Density-matrix bounds for cyclic CH₂OS as the C–S bond stretches, (6e, 6o)

The model geometry is Cs, with these bond lengths in Å: C–O 1.38; C–S 1.78; S–O 1.75; each C–H 1.09. Angle: H1–C–O 116°. Dihedral: H1–C–O–S −109°. From there C–S is set to r = 1.6, 1.78, 2, 2.1, 2.3, 2.5 and 2.8 Å, with the other exactly given coordinates fixed. At each point H is the Coulomb Hamiltonian of 6 electrons in the 6 natural orbitals of a ¹A′ CASSCF/cc-pVDZ solution, with 13 inner orbitals (9 a′, 4 a″) kept full. This finite model is defined by its integrals in double precision, and its lower bounds say nothing about the continuum.

Orbitals at 1.78 Å (Cs labels; main atomic weights):
1 (a′): σ(C–O, C–S); O 2p 46%, C 2p 27%
2 (a′): σ(C–O, C–S); C 2p 39%, S 3p 36%
3 (a′): σ(S–O); O 2p 53%, S 3p 42%
4 (a′): σ*(S–O); S 3p 48%, O 2p 31%
5 (a′): σ*(C–O, S–O, C–S); C 2p 40%, S 3p 29%
6 (a′): σ*(C–O, C–S); C 2p 29%, C 2s 22%, O 2p 18%

E(r) is H's lowest singlet eigenvalue, in millihartree (mEh) from −511.344 hartree. The correlation energy will mean its depth below the restricted Hartree–Fock solution of H that is reached from Φ, the closed-shell determinant of these orbitals with most weight in that state. How do the lower bounds hold up along this path, and do MP2 or coupled cluster fall below them?

Energy bounds are rounded outwards (lower ones down, upper ones up), and MP2, CCSD and CCSD(T) energies towards E. The bounds' gaps, and the percentages that follow, come from the printed numbers.

⟨H⟩ is linear in the one- and two-electron density matrices (the moments), so its minimum under conditions that every state obeys is a lower bound, here certified in interval arithmetic. The minimizing moments are called the optimum. With annihilators a, occupations n = a†a and their total N, ⟨B†B⟩ ≥ 0 for any linear combination B of monomials aa (D), a†a† (Q) or a†a (G). For aaa (T1) or a†aa (T2), the three-electron terms cancel in ⟨B†B + BB†⟩ ≥ 0. The moments are spin-invariant, and obey the sum rules ⟨X(N − 6)⟩ = ⟨XS_z⟩ = 0 for X = 1 or a†a.

Full CI gives the trial state Ψ (¹A′), which is numerically exact, so the gaps below are the lower bounds' own slack.
r | natural occupations | weight of Φ | correlation energy | E ≤
1.6 Å | 1.98 1.97 1.94 0.06 0.03 0.02 | 0.94 | 89.6 | −68.910
1.78 Å | 1.97 1.96 1.94 0.07 0.03 0.03 | 0.94 | 94.3 | −94.164
2 Å | 1.97 1.95 1.92 0.09 0.04 0.03 | 0.92 | 102 | −83.250
2.1 Å | 1.97 1.95 1.89 0.11 0.05 0.03 | 0.91 | 106 | −72.262
2.3 Å | 1.97 1.95 1.81 0.20 0.05 0.03 | 0.87 | 116 | −47.279
2.5 Å | 1.97 1.95 1.59 0.41 0.04 0.03 | 0.77 | 133 | −23.826
2.8 Å | 1.98 1.96 1.23 0.78 0.04 0.02 | 0.59 | 153 | −6.952

Lower bounds, with each gap as a share of the correlation energy:
r | DQ | DQG | DQG+T1 | DQG+T1+T2
1.6 Å | −325 (286%) | −75.16 (7.0%) | −70.873 (2.2%) | −69.306 (0.44%)
1.78 Å | −377 (300%) | −100.84 (7.1%) | −96.38 (2.3%) | −94.625 (0.49%)
2 Å | −388 (299%) | −90.66 (7.3%) | −85.88 (2.6%) | −83.796 (0.54%)
2.1 Å | −384 (294%) | −80.07 (7.4%) | −75.11 (2.7%) | −72.834 (0.54%)
2.3 Å | −372 (280%) | −55.92 (7.4%) | −50.49 (2.8%) | −47.862 (0.50%)
2.5 Å | −361 (254%) | −32.58 (6.6%) | −26.89 (2.3%) | −24.362 (0.40%)
2.8 Å | −348 (223%) | −16.41 (6.2%) | −9.37 (1.6%) | −7.338 (0.25%)
mean seconds | 0.1 | 0.2 | 0.4 | 2.1

Next is the DQG optimum, uncertified. An eigenvalue is the least value of a condition's mean square over B with coefficients of norm 1 (– if above −10⁻⁵).
r | DQG gap | largest difference from Ψ's occupations | T1 eigenvalue | T2 eigenvalue | gap closed by T1
1.6 Å | 6.25 | 0.0053 | −0.0052 | −0.0085 | 69%
1.78 Å | 6.676 | 0.0070 | −0.0059 | −0.0097 | 67%
2 Å | 7.41 | 0.011 | −0.0067 | −0.011 | 65%
2.1 Å | 7.808 | 0.012 | −0.0078 | −0.012 | 64%
2.3 Å | 8.641 | 0.0095 | −0.0098 | −0.015 | 63%
2.5 Å | 8.754 | 0.0079 | −0.0097 | −0.015 | 65%
2.8 Å | 9.458 | 0.029 | −0.012 | −0.017 | 74%

At 1.78 Å, Ψ has the leading weights |222000⟩ 0.938, |220200⟩ 0.019, |211101⟩ 0.0066 (digits are occupations of that point's natural orbitals, in order). The DQG optimum violates T1, for example on orbitals 1, 2 [σ(C–O, C–S)], 3 [σ(S–O)], 4 [σ*(S–O)] and 5 [σ*(C–O, S–O, C–S)]. Take B₁ = a₄↑a₂↑a₁↑ and B₂ = a₅↑a₃↑a₂↑ (braces are anticommutators).
rounded mean of | Ψ | DQG
{B₁†, B₁} = n₁↑n₂↑n₄↑ + (1−n₁↑)(1−n₂↑)(1−n₄↑) = 1 − n₁↑ − n₂↑ − n₄↑ + n₁↑n₂↑ + n₁↑n₄↑ + n₂↑n₄↑ | 0.0248 | 0.0264
{B₂†, B₂} = n₂↑n₃↑n₅↑ + (1−n₂↑)(1−n₃↑)(1−n₅↑) | 0.0044 | 0.0020
{B₁†, B₂} = −[n₂↑ + (1−n₂↑)]a†₁↑a†₄↑a₅↑a₃↑ = −a†₁↑a†₄↑a₅↑a₃↑ | 0.0077 | 0.0095
In the last column the cross term's size exceeds the Cauchy–Schwarz limit √(0.0264×0.0020) = 0.0073. For B = B₁ − 3B₂, ⟨B†B + BB†⟩ = 0.0264 + 9×0.0020 − 6×0.0095 = −0.0126, against 0.0182 in Ψ. Alone, this 2×2 block gives E ≥ −100.81, closing 0.4% of the gap.

That optimum also violates T2, for example on orbitals 1, 2 [σ(C–O, C–S)], 3 [σ(S–O)], 4 [σ*(S–O)], 5 [σ*(C–O, S–O, C–S)] and 6 [σ*(C–O, C–S)]. Take B₁ = a†₄↓a₂↑a₁↑, B₂ = a†₄↓a₆↑a₅↑ and B₃ = a†₃↓a₆↑a₁↑.
rounded mean of | Ψ | DQG
{B₁†, B₁} = n₁↑n₂↑(1−n₄↓) + (1−n₁↑)(1−n₂↑)n₄↓ = n₄↓ + n₁↑n₂↑ − n₁↑n₄↓ − n₂↑n₄↓ | 0.9449 | 0.9474
{B₂†, B₂} = (1−n₄↓)n₅↑n₆↑ + n₄↓(1−n₅↑)(1−n₆↑) | 0.0240 | 0.0266
{B₃†, B₃} = n₁↑(1−n₃↓)n₆↑ + (1−n₁↑)n₃↓(1−n₆↑) | 0.0060 | 0.0026
{B₁†, B₂} = [(1−n₄↓) + n₄↓]a†₁↑a†₂↑a₆↑a₅↑ = a†₁↑a†₂↑a₆↑a₅↑ | −0.0095 | −0.0051
{B₁†, B₃} = [n₁↑ + (1−n₁↑)]a†₂↑a†₃↓a₆↑a₄↓ = a†₂↑a†₃↓a₆↑a₄↓ | −0.0461 | −0.0496
{B₂†, B₃} = [n₆↑ + (1−n₆↑)]a†₃↓a†₅↑a₄↓a₁↑ = a†₃↓a†₅↑a₄↓a₁↑ | −0.0048 | −0.0057
For B = B₁ + 3B₂ + 13B₃, the last column gives ⟨B†B + BB†⟩ = 0.9474 + 9×0.0266 + 169×0.0026 − 6×0.0051 − 26×0.0496 − 78×0.0057 = −0.1386, against 0.5449 in Ψ. Alone, this 3×3 block gains next to nothing.

At 2.8 Å, where the DQG gap is largest in mEh, Ψ has the leading weights |222000⟩ 0.592, |220200⟩ 0.373, |202020⟩ 0.0086. The DQG optimum violates T2, for example on orbitals 2 [σ(S–O)], 3, 4 [mixed] and 5 [σ*(S–O)]. Take B₁ = a†₃↓a₅↑a₂↓ and B₂ = a†₄↑a₅↑a₂↑.
rounded mean of | Ψ | DQG
{B₁†, B₁} = n₂↓(1−n₃↓)n₅↑ + (1−n₂↓)n₃↓(1−n₅↑) = n₃↓ − n₂↓n₃↓ + n₂↓n₅↑ − n₃↓n₅↑ | 0.0054 | 0.0079
{B₂†, B₂} = n₂↑(1−n₄↑)n₅↑ + (1−n₂↑)n₄↑(1−n₅↑) | 0.0026 | 0.0000
{B₁†, B₂} = −[n₅↑ + (1−n₅↑)]a†₂↓a†₄↑a₃↓a₂↑ = −a†₂↓a†₄↑a₃↓a₂↑ | 0.0002 | −0.0050
In the last column B₂ has a mean square of about zero, which by Cauchy–Schwarz leaves no room for such a cross term. For B = B₁ + 2B₂, ⟨B†B + BB†⟩ = 0.0079 + 4×0.0000 − 4×0.0050 = −0.0121, against 0.0166 in Ψ. Alone, this 2×2 block gives E ≥ −16.34, closing 0.7% of the gap.

That optimum also violates T1, for example on orbitals 1 [σ(C–O)], 4 [mixed] and 6 [σ*(C–O)]. For B = a₆↑a₄↓a₁↑, {B†, B} = n₁↑n₄↓n₆↑ + (1−n₁↑)(1−n₄↓)(1−n₆↑) = 1 − n₁↑ − n₄↓ − n₆↑ + n₁↑n₄↓ + n₁↑n₆↑ + n₄↓n₆↑ has the mean 0.0018 in Ψ, but −0.0016 in that optimum. Alone, this inequality gives E ≥ −16.38, closing 0.3% of the gap.

MP2, CCSD (iterated from the CISD amplitudes) and CCSD(T) are floating-point values for the same H, on the restricted Hartree–Fock solution that Φ relaxes to. A value below a lower bound is marked with the first rung that shows it. Unmarked values lie above E.
r | HOMO–LUMO gap (hartree) | MP2 | CCSD | CCSD(T)
1.6 Å | 0.76 | −50.1 | −68.31 | −68.55
1.78 Å | 0.70 | −73.1 | −93.47 | −93.78
2 Å | 0.57 | −58.6 | −82.21 | −82.74
2.1 Å | 0.50 | −45.5 | −70.94 | −71.66
2.3 Å | 0.40 | −13.9 | −45.1 | −46.58
2.5 Å | 0.31 | 23.8 | −20.2 | −24.45 < DQG+T1+T2
2.8 Å | 0.24 | 65.1 | 2.6 | −19.3 < DQG
CCSD(T) is below this H's exact energy at 2.5 Å and 2.8 Å, at 2.8 Å by at least −7.338 − (−19.3) = 11.962 mEh (7.8% of the correlation energy).

One point's lower bound and another's upper bound enclose E(2.8 Å) − E(1.78 Å), which the trial energies put at 87.212.
conditions | at least | at most | width over that
DQG | −16.41 − (−94.164) = 77.754 | −6.952 − (−100.84) = 93.888 | 18%
DQG+T1 | −9.37 − (−94.164) = 84.794 | −6.952 − (−96.38) = 89.428 | 5.3%
DQG+T1+T2 | −7.338 − (−94.164) = 86.826 | −6.952 − (−94.625) = 87.673 | 0.97%
DQG proves that 1.78 Å is the lowest of these points in this orbital space, whereas DQ cannot rule out 1.6 Å, 2 Å, 2.1 Å, 2.3 Å, 2.5 Å or 2.8 Å.